Zero-point energy of HSN with the exact kinetic energy

In HSN, let ρ₁ and ρ₂ be the vectors from the central S to H and N, in units of 1.42 and 1.493 Å, and θ the angle between them. Put uᵢ = 1/|ρᵢ|, zᵢ = 1 − uᵢ and d = cos θ + 0.339. With the commonest isotopes and the centre of mass removed, in cm⁻¹,

H = −8.295∇₁² − 0.5401∇₂² − (0.5114∇₁ + 0.4864∇₂)² + V₁ + V₂ + (8.295u₁² + 0.5401u₂²)(3810d² − 1120d³) + W,
V₁ = 125000z₁² − 78000z₁³ + 300000z₁⁶,
V₂ = 458000z₂² − 695000z₂³ + 40000000z₂⁶,
W = 63000z₁z₂ + 14000z₁u₁d − 32000z₂u₁d.

The potential was fitted to B3LYP/def2-TZVPP gradients near equilibrium, except for the sixth powers, which were added to keep each Vᵢ above most of its quadratic term. The rounded numbers define H. Bound the lowest of its levels E₀ ≤ E₁ ≤ … with zero angular momentum. All claims are about this model, not about experiment.

Bounds, including any figure marked "at least", are rounded outwards (lower ones down, upper ones up), and the coefficients of inequalities in the safe direction. Gaps and percentages come from the printed bounds.

Three steps lead to a solvable operator below H. The term with the sum of gradients is the central S atom's kinetic energy, which is nonnegative and is dropped. By Sturm's theorem V₁ ≥ 101000z₁² and V₂ ≥ 372000z₂². And completing squares, 63000z₁z₂ ≥ −11500z₁² − 86300z₂², 14000z₁u₁d ≥ −10800z₁² − 550·8.295u₁²d² and −32000z₂u₁d ≥ −56200z₂² − 550·8.295u₁²d²; the bend on the other bond is lowered by the same 1100d², to match.

At zero angular momentum ψ depends only on the lengths ρᵢ and on c = cos θ, and on ρ₁ρ₂ψ each −∇ᵢ² acts as −∂²/∂ρᵢ² + uᵢ²L², with L² = −∂_c(1 − c²)∂_c. What is left therefore separates, since both bonds see the same angular operator L² + 2710d² − 1120d³. Its lowest levels λ are at least 48.05 and 144.43, as found in Legendre polynomials with the potential among high degrees replaced by its minimum.

Each bond is then a Kratzer problem k(−∂²/∂ρ² + λu²) + Dz², with levels D(1 − g/n²) for g = D/k and n = v + ½ + √(g + λ + ¼), v = 0, 1, …. For S–H, k = 8.295 and D = 101000 − 11500 − 10800 = 78700, so g ≈ 9487.64 and the lowest has n − √g ≈ 0.747620 and an energy of at least 1194.34. For S–N, k = 0.5401 and D = 372000 − 86300 − 56200 = 229500, so g ≈ 424921 and the lowest has n − √g ≈ 0.537047 and an energy of at least 377.68. Adding the two bonds' energies at the same λ, for quanta (v₁, v₂, angular), gives E₀ ≥ 1572.02 from (0, 0, 0), E₁ ≥ 2272.81 from (0, 1, 0), E₂ ≥ 2395.53 from (0, 0, 1) and E₃ ≥ 2970.39 from (0, 2, 0) (100 ms).

That bound on E₀ is 549 under the best upper bound below, or 26% of E₀. In the best trial state below (uncertified), the central atom's kinetic energy accounts for 117 of it, the lowered stretching curves for 149 and the cross terms for 247; the other 36 is gained by relaxing the state.

Temple's inequality needs a bound on E₁ above E₀ ≈ 2120.6, and 2272.81 leaves a margin of only 150. Call the separable operator H₀. The levels of H₀ + t(H − H₀) rise with t, so a lower bound at one t holds at all larger t, and for H. If at some t a level's Ritz value is under the known bound on the next, Lehmann's method bounds that level and all lower ones from below. Starting from the separable state (0, 0, 1), with 520 functions (29 s):

t | known | Ritz value of the level beneath, at this t | new bounds
0.08 | E₂ ≥ 2395.53 | 2359.6 | E₁ ≥ 2359.5

Now take ρ₁^122 exp(−121ρ₁) ρ₂^769.2 exp(−768ρ₂) (1 − cos θ)^37(1 + cos θ)^19 times a polynomial in ρ₁, ρ₂ and cos θ. All integrals are rational multiples of its norm (4.2 s). The Ritz energy ε is an upper bound, and with E₁ ≥ 2359.5 and the variance σ², Temple's lower bound is ε − σ²/(2359.5 − ε), provided that the denominator is positive.

degree | functions | ε | σ² | Temple's bound | gap/E₀
0 | 1 | 2155 | 56120 | 1880 | 13%
2 | 10 | 2123 | 8405 | 2087 | 1.7%
4 | 35 | 2120.8 | 690.7 | 2117.8 | 0.14%
6 | 84 | 2120.65 | 78.99 | 2120.31 | 0.016%
8 | 165 | 2120.637 | 12.24 | 2120.585 | 0.0025%
10 | 286 | 2120.6351 | 2.279 | 2120.6254 | 0.00046%

So 2120.6254 ≤ E₀ ≤ 2120.6351 for HSN. The harmonic frequencies of this H are 2079.4, 1182.9 and 1035.9, and half their sum, 2149.1, is too high by at least 28. The best state has ⟨z₁⟩ = 0.0155, ⟨z₂⟩ = 0.00178 and ⟨d⟩ = −0.0014, uncertified.

Gaps and ratios use the printed bounds unless stated. Intermediate decimals and uncertified values are each rounded from full precision, but the half sum and the gain from relaxing use the printed ones. The final lower bound is the row of degree 10.